N-representability conditions beyond T1 and T2: 7 electrons in 6 orbitals of O=CHO···Cl···SiH₃ with Cl 2.09 Å from O2 and 2.54 Å from Si

The reacting complex O=CHO···Cl···SiH₃, with Cl 2.09 Å from O2 and 2.54 Å from Si, in a straight line. Its heavy atoms lie in the xy plane. Bond lengths in Å: C–O4 1.19. We keep 7 electrons in 6 atom-centred combinations of ROHF/6-31G orbitals of the doublet, and freeze the other 50. They are 1 = p(Cl→Si), 2 = p(Si→Cl), 3 = pz(O2), 4 = pz(C), 5 = pz(O4), 6 = p(O2).

H = Σ h_pq E_pq + ½ Σ (pq|rs)(E_pq E_rs − δ_qr E_ps), where E_pq = a_p†a_q + b_p†b_q, and a and b annihilate up and down electrons. Our bounds are for this finite model, defined by these rounded integrals, with h_pq = h_qp, (pq|rs) = (qp|rs) = (rs|pq) and all others zero. All energies are in millihartree.
h11 = −1964, h22 = −1173, h33 = −2955, h44 = −2153, h55 = −2103, h66 = −2954, h12 = −165, h16 = 95, h26 = 16, h34 = −113, h35 = −5, h45 = −153
(11|11) = 552, (11|22) = 269, (11|33) = 242, (11|44) = 175, (11|55) = 171, (11|66) = 261, (22|22) = 411, (22|33) = 127, (22|44) = 107, (22|55) = 113, (22|66) = 130, (33|33) = 810, (33|44) = 347, (33|55) = 226, (33|66) = 714, (44|44) = 654, (44|55) = 373, (44|66) = 343, (55|55) = 820, (55|66) = 233, (66|66) = 779
(12|12) = 8, (13|13) = 1, (16|16) = 3, (23|23) = 1, (26|26) = 1, (34|34) = 3, (36|36) = 40, (45|45) = 5, (46|46) = 1, (56|56) = 1
(11|12) = 9, (11|16) = −6, (11|26) = 3, (11|35) = 1, (22|12) = 13, (22|16) = −2, (22|26) = 2, (33|12) = −1, (33|16) = 12, (33|26) = −9, (33|34) = −10, (33|35) = 9, (33|45) = −6, (44|12) = 1, (44|16) = 2, (44|26) = −1, (44|34) = −5, (44|35) = 1, (44|45) = −6, (55|12) = 2, (55|34) = −6, (55|35) = 8, (55|45) = −15, (66|12) = −1, (66|16) = 13, (66|26) = −10, (66|34) = −9, (66|35) = 8, (66|45) = −5
(16|34) = −1, (23|36) = −1, (34|35) = −1, (35|45) = −1, (36|46) = −1, (36|56) = 1

We want a narrow window on the energy E of the lowest doublet. What should we reach for if even the three-index conditions T1 and T2 aren't enough? The variational 2-RDM (two-electron reduced density matrix) lower bound, or bootstrap, is a semidefinite program. Its unknowns are the one- and two-body moments (expectation values), and it minimizes ⟨H⟩ under conditions that the true state meets. The moments that it finds, the minimizer, need not be those of any state. They can be taken real, and averaged over spin rotations and the changes of orbitals' signs that leave H unchanged. For an open shell, averaging over rotations makes the program smaller but the bound weaker. We start with the sum rules ⟨N⟩ = 7, ⟨E_pq N⟩ = 7⟨E_pq⟩ and ⟨S²⟩ = ¾, and with ⟨O†O⟩ ≥ 0 for every O that removes two electrons (the P condition), adds two (Q) or moves one (G). Once we have added the three-index conditions, we set a target for the gap. At each step we try several further conditions, and keep the cheapest that meets the target, or else the cheapest that gains at least half as much as the best.

For orbital 1, say, n1 = E11, m1 = 2 − n1, q1 = n1 − 1, S1 is its spin, and z1 and s1 project on zero and single occupation. A configuration lists the number of electrons in each orbital. The upper bound comes from a trial state, here the lowest doublet eigenvector, at −10612.337. Its main configurations, with their weights rounded down, are 112111 25.0%, 202111 21.4%, 112021 13.2%, 202021 11.8%, 201121 3.5%, 111121 3.4%. Numbers are computed in floating point unless they are called proved. Proved bounds are rounded outwards. Unproved energies and gains can be off by 1 in their last digit, as we round them so that they add up. Working uses the printed numbers, an expectation value given without working uses the unrounded moments, and a 0 may be a small number rounded.

P, Q and G give −10621.101, which leaves a gap of 8.764. We show a few of the moments, rounded, in units of 10⁻⁴. We mostly pick ones that differ a lot from the trial state's, or that a test below depends on.
moment | meaning | trial state | minimizer
m3 | holes in pz(O2) | 1527 | 2170
q6 | excess electrons in p(O2) | 561 | 1118
q2q6 | excess electrons in p(Si→Cl) times excess electrons in p(O2) | −451 | −640
S1·S6 | spin correlation of p(Cl→Si) and p(O2) | −921 | −1114
S2·S5 | spin correlation of p(Si→Cl) and pz(O4) | −10 | 63
S3·S6 | spin correlation of pz(O2) and p(O2) | 81 | 203
E43 | an electron from pz(O2) to pz(C) | 4163 | 4372
Against the trial state, the minimizer changes the terms of H that move no electrons by −7.23. Among the others, it saves most on moving an electron from pz(O2) to pz(C) (−6.51), then an electron from p(Cl→Si) to p(O2) (−5.43).

Erdahl's T1 condition is ⟨O†O + OO†⟩ ≥ 0 for any sum O of products of three annihilators. The three-body terms cancel. T2 is like T1, but for products of a creator followed by two annihilators. The negative eigenvalues of the whole T1 matrix, over spin orbitals, add up to −2621 in those units, with most weight on products of the orbitals 126 (14%), 456 (11%), 345 (10%) and 125 (7%). Those of T2 add up to −9581, led by 4†12 (3%), 6†12 (3%), 2†26 (3%) and 3†45 (3%).

To find the numbered tests, we scan thousands of simple inequalities at the minimizer, and pick a few that it breaks, favouring short ones with a large estimated gain.

(1) Let T = S1 + S2 + S6, the spin of p(Cl→Si), p(Si→Cl) and p(O2), and R = S − T. They must couple to spin ½, so T·S = ½(S² + T² − R²) is 0 if T² = 0, and otherwise has these ranges: T² = ¾, −¼ to ¾; T² = 2, −½ to 1; T² = 15/4, −¾ to 5/4. So T² − T·S ≥ 0.
⟨T·R⟩ = ⟨S1·S3 + S1·S4 + S1·S5 + S2·S3 + S2·S4 + S2·S5 + S3·S6 + S4·S6 + S5·S6⟩ = 0 + 10 + 30 + 22 + 18 + 63 + 203 + (−11) + (−63) = 272
With T·S = T² + T·R, ⟨T² − T·S⟩ = ⟨−T·R⟩ = −272, which is impossible. The trial state gives 8.3.

(2) An odd number of electrons in p(Cl→Si), p(Si→Cl) and p(O2) leaves a net spin. With Y = q1 + q2 + q6 and T = S1 + S2 + S6, Y + 2Tz is odd, so its square is at least 1, and averaging over rotations gives 3Y² + 4T² ≥ 3.
⟨Y²⟩ = ⟨3 − s1 − s2 − s6 + 2 q1q2 + 2 q1q6 + 2 q2q6⟩ = 30000 − 5331 − 5259 − 8626 + 2(−4216) + 2(−327) + 2(−640) = 418
⟨T²⟩ = ⟨¾ s1 + ¾ s2 + ¾ s6 + 2 S1·S2 + 2 S1·S6 + 2 S2·S6⟩ = ¾(5331) + ¾(5259) + ¾(8626) + 2(−3377) + 2(−1114) + 2(620) = 6670
⟨3Y² + 4T² − 3⟩ = 3(418) + 4(6670) − 30000 = −2066, which is impossible. The trial state gives 8.9.

T2′ extends T2 by letting each of its two squares add its own single annihilators, on any of the same orbitals, to O.
Adding all of T1, which costs 2695, leaves 4.003. Adding all of T2′ as well, which costs 30201, leaves 0.269.

Step 1. Together they give −10612.606, which leaves a gap of 0.269. We set a target of 0.03. The unit is now 10⁻⁵.
moment | meaning | trial state | minimizer
m3q6 | holes in pz(O2) times excess electrons in p(O2) | 1872 | 2049
S3·S6 | spin correlation of pz(O2) and p(O2) | 812 | 937
S4·S6 | spin correlation of pz(C) and p(O2) | −61 | −177
E43 | an electron from pz(O2) to pz(C) | 41630 | 41680
E61 | an electron from p(Cl→Si) to p(O2) | −31668 | −31747
Against the trial state, the minimizer changes the terms of H that move no electrons by −0.350. Among the others, it saves most on moving an electron from p(Cl→Si) to p(O2) (−0.191), then an electron from pz(O2) to pz(C) (−0.161).

(3) An odd number of electrons in pz(O2), pz(C), pz(O4) and p(O2) leaves a net spin. With Y = m3 − q4 − q5 − q6 and T = S3 + S4 + S5 + S6, Y + 2Tz is odd, so 3Y² + 4T² ≥ 3.
⟨Y²⟩ = ⟨3 + m3 + 2 z3 − s4 − s5 − s6 − 2 m3q4 − 2 m3q5 − 2 m3q6 + 2 q4q5 + 2 q4q6 + 2 q5q6⟩ = 300000 + 15458 + 2(169) − 60787 − 58663 − 91397 − 2(6750) − 2(8915) − 2(2049) + 2(−32449) + 2(−936) + 2(2874) = 8499
⟨T²⟩ = ⟨¾ s3 + ¾ s4 + ¾ s5 + ¾ s6 + 2 S3·S4 + 2 S3·S5 + 2 S3·S6 + 2 S4·S5 + 2 S4·S6 + 2 S5·S6⟩ = ¾(15120) + ¾(60787) + ¾(58663) + ¾(91397) + 2(−6397) + 2(−4784) + 2(937) + 2(−39136) + 2(−177) + 2(−884) ≈ 68593
⟨3Y² + 4T² − 3⟩ = 3(8499) + 4(68593) − 300000 = −131, which is impossible. The trial state gives 18.7.

We can ask that a few orbitals have a positive reduced density matrix, with only the electron numbers and spins that the other orbitals can complete. Its higher moments are new unknowns, shared with any other condition on those orbitals. Three-positivity is ⟨O†O⟩ ≥ 0 for every O with terms of degree one and three, with the three-body moments as new unknowns.
A condition's cost is its number of Lagrange multipliers: one for an equation or inequality, and r(r + 1)/2 for each spin block with r rows, which makes 2034 for P, Q and G. Its least eigenvalue is that of its matrix at the current minimizer, in the moments' units, with a row for each distinct product of operators. Its gain is the rise in the bound when we add it and solve again. A density matrix has a row for each allowed state. Higher moments are chosen to make the least eigenvalue as large as possible, even where kept conditions share them.
To search for good orbitals for a type and size of condition, we find its least eigenvalue on up to 20 sets, and try those where it is lowest. Other candidates may just take the orbitals of a numbered test.
condition | cost | least eigenvalue | gain
density matrix of {3,4,6} | 104 | −1.0 | 0.006
density matrix of {1,3,4,6} | 846 | −0.65 | 0.059
density matrix of {2,3,4,6} | 846 | −0.51 | 0.013
density matrix of {3,4,5,6} | 846 | −1.0 | 0.053
density matrices of all triples | 2080 | −1.2 | 0.028
three-positivity on {3,4,5,6} | 5732 | −19 | 0.040
three-positivity on {1,3,4,5,6} | 21330 | −24 | 0.105
three-positivity on {2,3,4,5,6} | 21330 | −23 | 0.065
We keep the density matrix of {1,3,4,6}, and the gap falls to 0.210.

Step 2.
moment | meaning | trial state | minimizer
S3·S6 | spin correlation of pz(O2) and p(O2) | 812 | 893
S4·S6 | spin correlation of pz(C) and p(O2) | −61 | −104
S5·S6 | spin correlation of pz(O4) and p(O2) | −831 | −908
E43 | an electron from pz(O2) to pz(C) | 41630 | 41674
E61 | an electron from p(Cl→Si) to p(O2) | −31668 | −31765

The Brillouin conditions are ⟨[H, E_pq]⟩ = 0, which holds in any eigenstate.
condition | cost | least eigenvalue | gain
Brillouin conditions | 15 | – | 0.000
density matrix of {1,2,6} | 104 | −0.33 | 0.012
density matrix of {1,2,3,6} | 846 | −0.25 | 0.096
density matrix of {1,3,5,6} | 846 | −0.17 | 0.012
density matrix of {3,4,5,6} | 846 | −1.1 | 0.075
three-positivity on {3,4,5,6} | 5732 | −27 | 0.044
three-positivity on {1,3,4,5,6} | 21330 | −31 | 0.133
three-positivity on {2,3,4,5,6} | 21330 | −31 | 0.070
The last addition has raised the gain of the density matrix of {3,4,5,6} from 0.053 to 0.075. We keep the density matrix of {1,2,3,6}, and the gap falls to 0.114.

Step 3.
moment | meaning | trial state | minimizer
S3·S6 | spin correlation of pz(O2) and p(O2) | 812 | 870
S4·S6 | spin correlation of pz(C) and p(O2) | −61 | −31
S5·S6 | spin correlation of pz(O4) and p(O2) | −831 | −940
E43 | an electron from pz(O2) to pz(C) | 41630 | 41661
E61 | an electron from p(Cl→Si) to p(O2) | −31668 | −31731

condition | cost | least eigenvalue | gain
density matrix of {3,4,5} | 104 | −0.22 | 0.007
density matrix of {1,4,5,6} | 846 | −0.12 | 0.020
density matrix of {2,4,5,6} | 846 | −0.11 | 0.005
density matrix of {3,4,5,6} | 846 | −0.73 | 0.056
three-positivity on {3,4,5,6} | 5732 | −18 | 0.030
three-positivity on {1,3,4,5,6} | 21330 | −21 | 0.074
three-positivity on {2,3,4,5,6} | 21330 | −21 | 0.050
We keep the density matrix of {3,4,5,6}, and the gap falls to 0.058.

Step 4.
moment | meaning | trial state | minimizer
S1·S4 | spin correlation of p(Cl→Si) and pz(C) | −5 | −34
S4·S6 | spin correlation of pz(C) and p(O2) | −61 | 2
S5·S6 | spin correlation of pz(O4) and p(O2) | −831 | −924
E43 | an electron from pz(O2) to pz(C) | 41630 | 41649
E61 | an electron from p(Cl→Si) to p(O2) | −31668 | −31707
Against the trial state, the minimizer changes the terms of H that move no electrons by −0.071. Among the others, it saves most on moving an electron from p(Cl→Si) to p(O2) (−0.092), then an electron from pz(O2) to pz(C) (−0.059).

condition | cost | least eigenvalue | gain
density matrix of {1,4,5} | 104 | 0.02 | 0.001
density matrix of {1,2,4,5} | 846 | −0.01 | 0.003
density matrix of {1,3,4,5} | 846 | 0 | 0.004
density matrix of {1,4,5,6} | 846 | 0 | 0.004
three-positivity on {1,2,4,5} | 5732 | −0.08 | 0.001
three-positivity on {1,2,3,5,6} | 21330 | −2.4 | 0.029
three-positivity on {1,3,4,5,6} | 21330 | −1.4 | 0.023
We keep three-positivity on {1,2,3,5,6}, and the gap falls to 0.029.

These four additions cost 23868, and meet the target. Leaving out each addition in turn would lose 0.032, 0.015, 0.037 and 0.029. With our additions but without T2′, the gap would be 0.085. For the member of the multiplet with Sz = S, which S₊ annihilates, instead of the average over rotations, P, Q, G, T1 and T2′ alone would leave 0.019.

For the conditions that we kept, the Lagrange multipliers write H as a constant plus terms with nonnegative expectation values (a sum-of-squares certificate, too long to print). Rounding them and the trial state, checking in exact arithmetic and rounding the result outwards proves −10612.367 ≤ E ≤ −10612.337.
Evaluating the certificate in the trial state shows where the remaining gap is, rounded so as to add up: 0.012 in all of T2′, 0.002 in the density matrix of {1,3,4,6}, 0.002 in the density matrix of {1,2,3,6}, 0.001 in the density matrix of {3,4,5,6} and 0.012 in three-positivity on {1,2,3,5,6}. The other conditions have under 0.001 each.